A Delsarte–Yudin test of the axes through the 2-element subsets of 9 objects as a ground state of 1/r on ℝP⁷

N = 36 undirected axes in ℝ⁸ act as classical particles. Two at an angle θ have the distance r = sin θ. The energy E sums 1/r over all 630 pairs, and E₀ is its minimum. The candidate is the axes through the vectors in ℝ⁹ with 2 entries 7 and 7 entries −2, normalized, in the hyperplane of zero sum.

Bounds are rounded outwards (lower ones down, upper ones up). Unlike other decimals, differences from a bound (also as percentages) use its printed value.

Each has squared length 126. Moving j of the positive entries, in C(2, j) C(7, j) ways, lowers the dot product by 81j, so the inner product of the unit vectors is 1 − (9/14)j. For axes these inner products are squared.

With t = cos²θ, a pair has f(t) = 1/(1 − t)^(1/2). The zonal polynomials of ℝP⁷ are P₁ = (8t − 1)/7, P₂ = (40t² − 20t + 1)/21, P₃ = (896t³ − 840t² + 180t − 5)/231, … Decimals are calculated from unrounded values, and then rounded.
t | partners n | f | P₁ | P₂ | P₃
4/49 | 21 | 1.04349839 | −17/343 | −293/16807 | 25679/1294139
25/196 | 14 | 1.07060676 | 1/343 | −1441/33614 | 68935/2588278
So E/N = ½ Σ n f = 18.4509804. The candidate's structure factors S_k = 1 + Σ n P_k are S₁ = 0, S₂ = 81/2401, S₃ = 330849/184877, so it's a 1-design. Any configuration's S_k are sums of squares, and for h = Σ c_k P_k,
2E/N = 36c₀ − h(1) + Σ n (f − h) + Σ_(k≥1) c_k S_k.
A bound needs h ≤ f and c₁, c₂, … ≥ 0.

Interpolating f at its own 4/49, 4/49, 25/196, 25/196 gives Newton coefficients 1.04349839, 0.568126901, 0.484188067, 0.460496365, and h = 1.08300293 + 0.700188569 P₁ + 0.410541363 P₂ + 0.118721719 P₃. It proves E₀/N ≥ 18.3378, and misses the candidate by (c₂S₂ + c₃S₃)/2 ≈ 0.113.

With S₁ = 0 the 35 partners have the mean t = 1/10, so Jensen's inequality suggests a tangent there. At t = 1/10, f = 1.05409255 and f′ = 0.585606974, so the tangent is h = 1.06873273 + 0.512406102 P₁. The slack f − h = (t − 1/10)² f⁽²⁾(ξ)/2 is nonnegative, like every derivative of f. Hence E₀/N ≥ (36c₀ − h(1))/2 ≈ (36 × 1.06873273 − 1.58113883)/2, and
18.44661 ≤ E₀/N ≤ 18.45099.

These bounds differ by 0.00438, which is 0.78% of the 0.563 saved over random positions. Of the slack, 39.0% comes from t = 4/49 and 61.0% from t = 25/196. The best of 100 numerical descents has the candidate's energy, to 0.01% of the gap, so its optimality is left open here.